A trapped electron with 40 nuclei, in a field

An electron spin 1/2 has H = 300 Sᶻ + Σ A S·I (model values, MHz) with 8 × ³⁹K (I = 3/2, A = 12), 8 × ³⁹K (I = 3/2, A = 6) and 24 × ³⁵Cl (I = 3/2, A = 1). Bound the lowest energy E at M = Sᶻ + Σ Iᶻ = −49/2, −1/2 and 37/2.

Bounds are rounded outwards (lower ones down, upper ones up), and the pieces' minima and the coefficients in Hψ/ψ are rounded down. Gains and percentages come from the printed bounds.

A star of bonds has no sign problem, so by Perron–Frobenius each group's total spin K is maximal in the lowest state, K = (12, 12, 36). Give each a piece A S·K + βSᶻ − μm, with m = Sᶻ + Kᶻ. These sum to H − μM if Σβ = 300 + 2μ, and then E ≥ μM + the sum of their minima. Their lower Breit–Rabi levels are −A/4 − μm − ½√(A²(K+½)² + 2Aβm + β²), or AK/2 ± β/2 − μm in the stretched states m = ±(K+½). With μ = 0, β = (192, 96, 12) gives E ≥ −170.598 − 85.299 − 24.376 = −280.273 at every M.

Barta's bound is E ≥ min Hψ/ψ for any ψ > 0, with the off-diagonal elements made negative. View a group as 2K qubits with n up, and take ψ = Π zⁿ. To the diagonal energy, flip-flops add −Σ|A|z(2K − n)/2 with the electron up, and −Σ|A|n/(2z) with it down.

M = −49/2. The basis state Sᶻ = −1/2, Kᶻ = (12, 0, −36) gives E ≤ −(300 + 12×12 − 1×36)/2 = −204. With μ = −2.6 the minima are:
  A = 12, β = 101, at m = 17/2: −3 + 22.1 − ½√(150² + 20604 + 101²) ≥ −96.340
  A = 6, β = 151.8, at m = 3/2: −1.5 + 3.9 − ½√(75² + 2732.4 + 151.8²) ≥ −86.202
  A = 1, β = 42, at m = −73/2 (stretched): 18 − 21 − 94.9 ≥ −97.900
So E ≥ −96.340 − 86.202 − 97.900 + 63.7 = −216.742. With z = (1.8, 1.3, 0.1), Hψ/ψ is at least:
  electron up, Σn = 35: −332.4 + 16.8n₁ + 6.9n₂ + 0.55n₃, least at (0, 0, 35): −313.15
  electron down, Σn = 36: −24 − 9.334n₁ − 5.308n₂ − 5.5n₃, least at (24, 0, 12): −314.016
So E ≥ −314.016 by Barta. Diagonalizing 1081 states certifies [−214.583, −214.582], with ⟨Kᶻ⟩ ≈ (9.61, 2.19, −35.84).

M = −1/2. The basis state Sᶻ = −1/2, Kᶻ = (12, 12, −24) gives E ≤ −(300 + 12×12 + 6×12 − 1×24)/2 = −246. With μ = −0.6 the minima are:
  A = 12, β = 109, at m = 23/2: −3 + 6.9 − ½√(150² + 30084 + 109²) ≥ −123.050
  A = 6, β = 55, at m = 23/2: −1.5 + 6.9 − ½√(75² + 7590 + 55²) ≥ −58.319
  A = 1, β = 134.8, at m = −51/2: −0.25 − 15.3 − ½√(36.5² − 6874.8 + 134.8²) ≥ −71.739
So E ≥ −123.050 − 58.319 − 71.739 + 0.3 = −252.808. With z = (1.9, 1.9, 1.8), Hψ/ψ is at least:
  electron up, Σn = 59: −451.2 + 17.4n₁ + 8.7n₂ + 1.4n₃, least at (0, 0, 59): −368.6
  electron down, Σn = 60: −24 − 9.158n₁ − 4.579n₂ − 0.778n₃, least at (24, 24, 12): −363.024
So E ≥ −368.6 by Barta. Diagonalizing 1250 states certifies [−248.968, −248.967], with ⟨Kᶻ⟩ ≈ (11.90, 11.89, −23.80).

M = 37/2. The basis state Sᶻ = −1/2, Kᶻ = (12, 12, −5) gives E ≤ −(300 + 12×12 + 6×12 − 1×5)/2 = −255.5. With μ = −0.5 the minima are:
  A = 12, β = 99, at m = 23/2: −3 + 5.75 − ½√(150² + 27324 + 99²) ≥ −119.342
  A = 6, β = 50, at m = 23/2: −1.5 + 5.75 − ½√(75² + 6900 + 50²) ≥ −57.039
  A = 1, β = 150, at m = −9/2: −0.25 − 2.25 − ½√(36.5² − 1350 + 150²) ≥ −77.471
So E ≥ −119.342 − 57.039 − 77.471 − 9.25 = −263.102. With z = (2.1, 2.4, 20), Hψ/ψ is at least:
  electron up, Σn = 78: −1171.2 + 18.6n₁ + 10.2n₂ + 10.5n₃, least at (0, 24, 54): −359.4
  electron down, Σn = 79: −24 − 8.858n₁ − 4.25n₂ − 0.525n₃, least at (24, 24, 31): −354.867
So E ≥ −359.4 by Barta. Diagonalizing 1201 states certifies [−258.832, −258.831], with ⟨Kᶻ⟩ ≈ (11.87, 11.84, −4.72).

Each bound's distance from the upper end of E's enclosure, relative to that end's gain below the basis state. The last two bounds optimize a log ψ that is quadratic in the n's:
M | gain | pieces | Barta | quadratic, lower | quadratic, upper
−49/2 | 10.582 | 20% | 940% | −218.49 (37%) | −214.564 (0.17%)
−1/2 | 2.967 | 129% | 4032% | −256.70 (261%) | −248.933 (1.1%)
37/2 | 3.331 | 128% | 3019% | −266.44 (228%) | −258.786 (1.4%)